Cutting a nine-site piece of the triangular lattice into fragments: lower bounds in the attractive Hubbard model

The sites, with one orbital each, lie on a triangular grid:

   1   2   3   4   5
 6   7   8   9

The 14 nearest-neighbour bonds are 1–2–3–4–5, 6–7–8–9, 1–6, 1–7, 2–7, 2–8, 3–8, 3–9 and 4–9. The Hamiltonian is H = −t Σ hᵢⱼ + Σ εᵢnᵢ + U Σ nᵢ↑nᵢ↓, where hᵢⱼ = Σσ (c†ᵢσ cⱼσ + h.c.) hops along a bond. Here t = 1 and U = −6, so energies are in units of t. The site energy εᵢ is 1 on site 4, and 0 elsewhere.

We bound E₀, the lowest energy of this finite lattice model with nine electrons, using interacting pieces of at most five sites.

Bounds are rounded outwards (lower ones down, upper ones up). Gaps and percentages come from the printed numbers.

From above, the best determinant found gives −29.046 and a Lanczos vector of spin 1/2 over 15,876 determinants gives E₀ ≤ −30.097, with a hopping energy of −9.09. For a lower bound, put xᵢ = nᵢ − 1 and qᵢ = xᵢ²/2. Since Σxᵢ = 0, the on-site terms equal −6Σqᵢ + x₄ + 1, and any multiple μΣxᵢ can be subtracted. If H is cut into pieces, E₀ is at least the sum of their lowest eigenvalues, each taken over all electron numbers N and spins S (Anderson's bound).

Start with the bonds. Each term is shared equally among those of the 14 pieces that contain it. Here μ = −0.6, which leaves a constant of 1. Like pieces share a row.

piece | how many | N, S | energy ≥
−h₁₂ − 2q₁ − 1.5q₂ + 0.2x₁ + 0.15x₂ | 4 | 2, 0 | −3.060
−h₁₆ − 2q₁ − 3q₆ + 0.2x₁ + 0.3x₆ | 1 | 2, 0 | −3.616
−h₂₃ − 1.5(q₂ + q₃) + 0.15(x₂ + x₃) | 5 | 2, 0 | −2.887
−h₃₄ − 1.5q₃ − 2q₄ + 0.15x₃ + (8/15)x₄ | 1 | 2, 0 | −3.133
−h₄₅ − 2q₄ − 6q₅ + (8/15)x₄ + 0.6x₅ | 1 | 0, 0 | −5.134
−h₄₉ − 2(q₄ + q₉) + (8/15)x₄ + 0.2x₉ | 1 | 2, 0 | −3.299
−h₆₇ − 3q₆ − 1.5q₇ + 0.3x₆ + 0.15x₇ | 1 | 2, 0 | −3.434

So E₀ ≥ 1 − 4×3.060 − 3.616 − 5×2.887 − 3.133 − 5.134 − 3.299 − 3.434 = −44.291. The pieces' ground states disagree: ⟨q₄⟩ is 0.363 in {3, 4} but 0.500 in {4, 5} (the trial state has 0.429). Moving a little of a term to the piece where it contributes the higher energy raises the sum.

The next table tunes the shares, then adds a free-electron piece that spans the whole graph (its minimum is −Σ|one-electron levels|), and then lets overlapping pieces trade terms Sᵢ·Sⱼ, xᵢxⱼ and longer hops that cancel in the sum. Each entry has its own tuned μ. A piece that lies inside a larger one is dropped. A linking piece is a bond that those rings miss, with its neighbours if that makes at most six.

pieces | how many | sites in each | equal | tuned | free piece | trades | gap/hopping energy | seconds
bonds | 14 | 2 | −43.97 | −43.59 | −36.88 | −36.88 | 75% | 1.4
stars (a site and its neighbours) | 5 | 4–5 | −33.30 | −32.23 | −32.23 | −32.12 | 22% | 2.9
connected triples | 22 | 3 | −37.83 | −35.04 | −34.72 | −34.56 | 49% | 6.0
connected sets of four | 32 | 4 | −36.70 | −33.04 | −33.04 | −32.89 | 31% | 39
fused triangles (joined in pairs where they share a bond) with linking pieces | 6 | 4 | −34.06 | −33.09 | −33.09 | −32.99 | 32% | 1.8

For the stars, the three steps remove 33%, 0% and 3% of the equal shares' gap.

Here is a whole certificate on the stars, with the shares from the column “tuned” rounded. Here μ = 0.25, which leaves a constant of 1. A piece's slack is its mean in the trial state less its bound.

piece | copies | N, S | energy ≥ | slack
−0.3(h₁₂ + h₂₃) − 0.1(h₁₇ + h₃₈) − 0.35(h₂₇ + h₂₈) − 0.25h₇₈ − 0.35q₁ − 3.55q₂ − 0.05q₃ − 0.7q₇ − 1.2q₈ − 0.1x₂ − 0.05(x₇ + x₈) | 1 | 6, 0 | −3.626 | 0.368
−0.7h₁₂ − (h₁₆ + h₆₇) − 0.9h₁₇ − 0.55h₂₇ − 0.15h₂₈ − 0.45h₇₈ − 5.65q₁ − 1.4q₂ − 6q₆ − 5.4q₇ + 0.15q₈ − 0.25(x₁ + x₆ + x₇) − 0.1x₂ | 1 | 5, 1/2 | −11.013 | 0.693
−0.4h₂₃ − 0.15h₂₈ − 0.5h₃₄ − 0.55h₃₈ − 0.95h₃₉ − 0.45h₄₉ − 0.7h₈₉ + 0.2q₂ − 4.7q₃ − 0.15q₄ − 1.4q₈ − 5.6q₉ − 0.25x₃ + 0.15x₄ − 0.15x₈ − 0.35x₉ | 1 | 4, 0 | −7.460 | 0.584
−0.3(h₂₃ + h₇₈ + h₈₉) − 0.1h₂₇ − 0.35(h₂₈ + h₃₈) − 0.15h₃₉ − 1.25(q₂ + q₃) + 0.1q₇ − 3.55q₈ − 0.4q₉ − 0.05(x₂ + x₈) − 0.1x₃ + 0.05x₇ | 1 | 4, 0 | −3.917 | 0.447
−0.5h₃₄ + 0.1h₃₉ − h₄₅ − 0.55h₄₉ − 5.85q₄ − 6q₅ + 0.1(x₃ + x₉) + 0.6x₄ − 0.25x₅ | 1 | 4, 0 | −7.328 | 0.154

So E₀ ≥ 1 − 3.626 − 11.013 − 7.460 − 3.917 − 7.328 = −32.344. The slacks add up to 2.246, which is this certificate's gap up to rounding, and 31% of that lies in the piece on {1, 2, 6, 7, 8}. The best entry in the table of all the cuts gives −32.12 ≤ E₀ ≤ −30.097.